How small can Rn²⁴⁺ be?

The radon ion Rn²⁴⁺ has 62 electrons and a fixed nucleus, with H = Σᵢ(−½∇ᵢ² − 86/rᵢ) + W (continuum, nonrelativistic, atomic units), where W sums 1/rᵢⱼ over 1891 pairs. What do bounds on energies prove about ⟨Σrᵢ⟩, ⟨Σrᵢ²⟩ and ⟨Σ1/rᵢ²⟩ in an exact ground state, of energy E?

Bounds are rounded outwards (lower ones down, upper ones up), as are the two percentages that pin ⟨Σ1/rᵢ²⟩. The gap and percentages come from the printed numbers.

The Hartree–Fock determinant [Kr] 4d¹⁰ 4f¹⁴ 5s² ¹S gives E ≤ −21638. So for an observable A and any number t, a lower bound L on H + tA gives, in the ground state, t⟨A⟩ ≥ L − E ≥ L + 21638. Smearing the 62 electrons to Gaussians of width s lowers their repulsion, and their difference from a screening charge (charges q shaped like exp(−r²/a²)) has a positive Coulomb energy. Dropping that square gives Onsager's inequality W ≥ Σᵢu(rᵢ) − D, with u(r) = maxₛ[Σq erf(r/√(a² + s²))/r − 1/(√(2π)s)] and D = ΣΣqq′/√(π(a² + a′²)). That leaves independent electrons, whose lowest levels we add up. At t = 0, (q, a) = (1.8, 0.017), (6.5, 0.051), (16.2, 0.13), (36.9, 0.34) gives D ≤ 7017.38 (the unrounded sum of self-energies near 76.0, 330, 805, 1598 and cross terms near 246, 251, 220, 851, 787, 1853). At a few radii, with one term for each Gaussian and the smeared electron's self-energy last, adding the terms as rounded:

r | best s | u(r) | screened charge 86 − ru
0.01 | 0.012 | 91 + 138 + 140 + 122 − 33 = 458 | 81.4
0.03 | 0.018 | 55 + 123 + 137 + 122 − 22 = 415 | 73.6
0.1 | 0.037 | 18.0 + 63.4 + 114.1 + 118.4 − 10.8 = 303.1 | 55.7
0.3 | 0.088 | 6.0 + 21.7 + 53.6 + 95.1 − 4.5 = 171.9 | 34.4
1 | 0.38 | 1.80 + 6.50 + 16.19 + 36.70 − 1.05 = 60.14 | 25.9

Lower bounds on the filled levels of −½∇² − 86/r + u are 1s² −3256.56, 2s² −579.27, 2p⁶ −561.48, 3s² −160.09, 3p⁶ −151.21, 3d¹⁰ −134.25, 4s² −55.20, 4p⁶ −51.11, 4d¹⁰ −43.40, 4f¹⁴ −32.73, 5s² −26.42, so E ≥ −14972.60 − 7017.38 ≥ −21990. That gap, 352 or 1.6% of the upper bound's size, gets divided by t, so t can't be small, while a large t distorts the atom.

The virial theorem puts the kinetic energy at T ≤ 21990. Hardy's inequality gives ⟨Σ1/rᵢ²⟩ ≤ 8T ≤ 175920. Filling oscillator shells, 2 × 1.5 + 6 × 2.5 + 12 × 3.5 + 20 × 4.5 + 22 × 5.5 = 271, gives ⟨Σrᵢ²⟩ ≥ 271²/2T ≥ 1.66. Filling hydrogenic ones gives ⟨Σ1/rᵢ⟩ ≤ 2√((2/2 + 8/8 + 18/18 + 32/32 + 2/50)T) ≤ 597, so ⟨Σrᵢ⟩ ≥ 62²/597 ≥ 6.4. Adding tA to the one-electron potential, and refitting the screening, gives, around the best t:

A | t | L | ⟨A⟩
Σ1/rᵢ² | −0.015 | −22619 | ≤ 65400
Σ1/rᵢ² | −0.03 | −23346 | ≤ 56934
Σ1/rᵢ² | −0.07 | −26086 | ≤ 63543
Σ1/rᵢ² | 0.03 | −20943 | ≥ 23166
Σ1/rᵢ² | 0.07 | −19839 | ≥ 25700
Σ1/rᵢ² | 0.15 | −18214 | ≥ 22826
Σrᵢ | 150 | −19693 | ≥ 12.9
Σrᵢ | 300 | −17675 | ≥ 13.2
Σrᵢ | 700 | −12919 | ≥ 12.4
Σrᵢ² | 150 | −21156 | ≥ 3.21
Σrᵢ² | 300 | −20505 | ≥ 3.77
Σrᵢ² | 700 | −19093 | ≥ 3.63

With the term 300r², (q, a) = (1.5, 0.016), (4.9, 0.044), (11.2, 0.1), (44.1, 0.25) gives D ≤ 8137.23 and, per electron, the lower bounds 1s² −3226.14, 2s² −548.46, 2p⁶ −530.67, 3s² −126.85, 3p⁶ −118.32, 3d¹⁰ −102.15, 4s² −3.44, 4p⁶ 0.07, 4d¹⁰ 6.06, 4f¹⁴ 12.23, 5g² 62.72, so H + tA ≥ −12367.54 − 8137.23 ≥ −20505. Hence ⟨Σrᵢ²⟩ ≥ (−20505 + 21638)/300 ≥ 3.77. Compared with t = 0, this filling has 2 more in 5g, with 2 fewer in 5s.

With the term 300r, (q, a) = (1.5, 0.016), (4.8, 0.044), (12.5, 0.1), (43.1, 0.24) gives D ≤ 8576.45 and, per electron, the lower bounds 1s² −3205.46, 2s² −514.92, 2p⁶ −499.51, 3s² −76.65, 3p⁶ −69.55, 3d¹⁰ −56.51, 4s² 61.24, 4p⁶ 64.07, 4d¹⁰ 68.64, 4f¹⁴ 72.81, 5g² 131.65, so H + tA ≥ −9097.58 − 8576.45 ≥ −17675. Hence ⟨Σrᵢ⟩ ≥ (−17675 + 21638)/300 ≥ 13.2.

The term −0.03/r² lowers the effective l of s states to √(¼ − 0.06) − ½ = −0.064. Then (q, a) = (1.8, 0.016), (6.4, 0.048), (16.8, 0.13), (36.5, 0.34) gives D ≤ 7129.78 and, per electron, the lower bounds 1s² −3765.60, 2s² −631.30, 2p⁶ −573.85, 3s² −171.25, 3p⁶ −153.35, 3d¹⁰ −134.70, 4s² −58.06, 4p⁶ −51.54, 4d¹⁰ −43.38, 4f¹⁴ −32.51, 5s² −27.25, so H + tA ≥ −16215.30 − 7129.78 ≥ −23346. Hence ⟨Σ1/rᵢ²⟩ ≤ (−23346 + 21638)/(−0.03) ≤ 56934.

For comparison, per electron in the determinant's (not canonical) orbitals:

subshell | ⟨1/r²⟩ | ⟨r⟩ | ⟨r²⟩
1s | 14634 | 0.0176 | 0.000413
2s | 1651 | 0.0737 | 0.00637
2p | 552 | 0.0623 | 0.00469
3s | 383 | 0.184 | 0.0387
3p | 128 | 0.175 | 0.0355
3d | 74.9 | 0.152 | 0.0270
4s | 102 | 0.396 | 0.176
4p | 33.9 | 0.397 | 0.178
4d | 18.9 | 0.395 | 0.179
4f | 11.4 | 0.384 | 0.172
5s | 30.5 | 0.772 | 0.661
sum over all 62 | 38982 | 17.5 | 7.54

So ⟨Σ1/rᵢ²⟩, of which 1s supplies 75%, is pinned between 65% and 147% of the determinant's value. The bound on ⟨Σrᵢ⟩ reaches 75% (from T alone, 37%), and that on ⟨Σrᵢ²⟩, of which 4f supplies 32%, reaches 50% (from T alone, 22%). Neither gets an upper bound, since for t < 0 the energy is unbounded below.